Lowest level of a dodecomino with free and attractive walls

· A B ·
C D E ·
F G H I
J K L ·

In the union of these 12 unit squares, a particle has the energy ∫|∇ψ|² + ∮αψ², so that ∂ψ/∂n + αψ = 0 on the boundary. Here α = −0.5 along the top of C; and α = 0 (free, or Neumann) on every other wall. Bound the lowest eigenvalue λ, in the continuum. Also bound s = ∫ψ² over the wall with α = −0.5, for the normalized ground state.

Bounds are rounded outwards (lower ones down, upper ones up). Gaps and the bounds on s come from the printed numbers.

A constant ψ gives λ ≤ (−0.5×1)/12 = −1/24. Along a straight run of squares, the energy per unit probability is at least the lowest level of an interval with the same length and end coefficients.

direction | runs | length | α at the ends | level ≥
along x | AB | 2 | 0, 0 | 0
along x | CDE, JKL | 3 | 0, 0 | 0
along x | FGHI | 4 | 0, 0 | 0
along y | ADGK, BEHL | 4 | 0, 0 | 0
along y | CFJ | 3 | −0.5, 0 | −0.2923
along y | I | 1 | 0, 0 | 0

No square's two runs are cheaper than C's, so slicing gives λ ≥ −0.2923.

From above, try a piecewise bilinear ψ with these corner values:

 · 12 12 11  ·
19 14 11 11  ·
13 12 11 10 10
11 11 10 10 10
11 10 10 10  ·

Summed over A to L, ∫|∇ψ|² = (24 + 4 + 166 + 34 + 4 + 16 + 12 + 4 + 0 + 4 + 4 + 0)/6 = 136/3 and ∫ψ² = (5412 + 4558 + 7648 + 5200 + 4162 + 4978 + 4362 + 3784 + 3600 + 4162 + 3784 + 3600)/36 = 27625/18. The integral of ψ² is 823/3 where α = −0.5. So λ ≤ −1653/27625 ≤ −0.05983.

Hersch's method gives each shared edge its own number p, and adds p∫ψ² over that edge to the energy on one side and −p∫ψ² on the other, which changes nothing in total. Each square then separates into intervals with these Robin coefficients at their ends (α at walls), and λ is at least the lowest square's level. The table gives each interval's two coefficients and its ground state, with rounded constants and coordinates measured within the square, and adds up the exact levels, each rounded down.

square | x ends: ground state | y ends: ground state | level ≥
A | (0, 0.084): cos(0.286x) | (−0.147, 0): cosh(0.393(1−y)) | 0.0816 − 0.1545 = −0.0729
B | (−0.084, 0): cosh(0.294(1−x)) | (0.013, 0): cos(0.114(1−y)) | −0.0865 + 0.0129 = −0.0736
C | (0, 0.389): cos(0.586x) | (0.238, −0.5): cosh(0.645y + 0.39) | 0.3434 − 0.4164 = −0.0730
D | (−0.389, 0.103): cosh(0.600(1−x) + 0.17) | (0.146, 0.147): cos(0.535y − 0.27) | −0.3596 + 0.2859 = −0.0737
E | (−0.103, 0): cosh(0.327(1−x)) | (0.048, −0.013): cos(0.184y − 0.25) | −0.1067 + 0.0339 = −0.0728
F | (0, 0.09): cos(0.296x) | (0.11, −0.238): cosh(0.401y + 0.28) | 0.0873 − 0.1610 = −0.0737
G | (−0.09, 0.107): cos(0.0856x + 0.81) | (0.079, −0.146): cosh(0.283y + 0.29) | 0.0073 − 0.0804 = −0.0731
H | (−0.107, 0.071): cosh(0.210(1−x) + 0.35) | (0.02, −0.048): cosh(0.171y + 0.12) | −0.0442 − 0.0293 = −0.0735
I | (−0.071, 0): cosh(0.270(1−x)) | (0, 0): 1 | −0.0728
J | (0, 0.042): cos(0.204x) | (0, −0.11): cosh(0.338y) | 0.0414 − 0.1142 = −0.0728
K | (−0.042, 0.052): cos(0.0883x + 0.44) | (0, −0.079): cosh(0.285y) | 0.0077 − 0.0812 = −0.0735
L | (−0.052, 0): cosh(0.230(1−x)) | (0, −0.02): cosh(0.142y) | −0.0530 − 0.0202 = −0.0732

Hence λ ≥ −0.0737, set by D and F. Subdividing tightens this. Each row below uses the optimal p on its grid for the lower bound, and Rayleigh–Ritz with piecewise biquadratic functions for the upper one. Graded parts grow as 1:3:5:… from both ends.

parts per side | numbers p | functions | lower | upper | gap/(−upper) | time
1 | 16 | 65 | −0.0732 | −0.0669 | 9.4% | 9 ms
2 equal | 80 | 225 | −0.0702 | −0.0676 | 3.8% | 30 ms
4 graded | 352 | 833 | −0.06873 | −0.06800 | 1.1% | 40 ms
8 graded | 1472 | 3201 | −0.06826 | −0.06806 | 0.29% | 0.1 s
16 graded | 6016 | 12545 | −0.068129 | −0.068080 | 0.072% | 0.7 s

If α = −0.5 is changed to β, the old ground state shows that the new level is at most −0.068080 + (β + 0.5)s.

β | lower | upper | hence
−0.75 | −0.14490 | −0.14458 | s ≤ 0.308
−0.55 | −0.07986 | −0.07973 | s ≤ 0.236
−0.45 | −0.057779 | −0.057714 | s ≥ 0.206
−0.25 | −0.025937 | −0.025921 | s ≥ 0.168

The best biquadratic trial state has s = 0.220.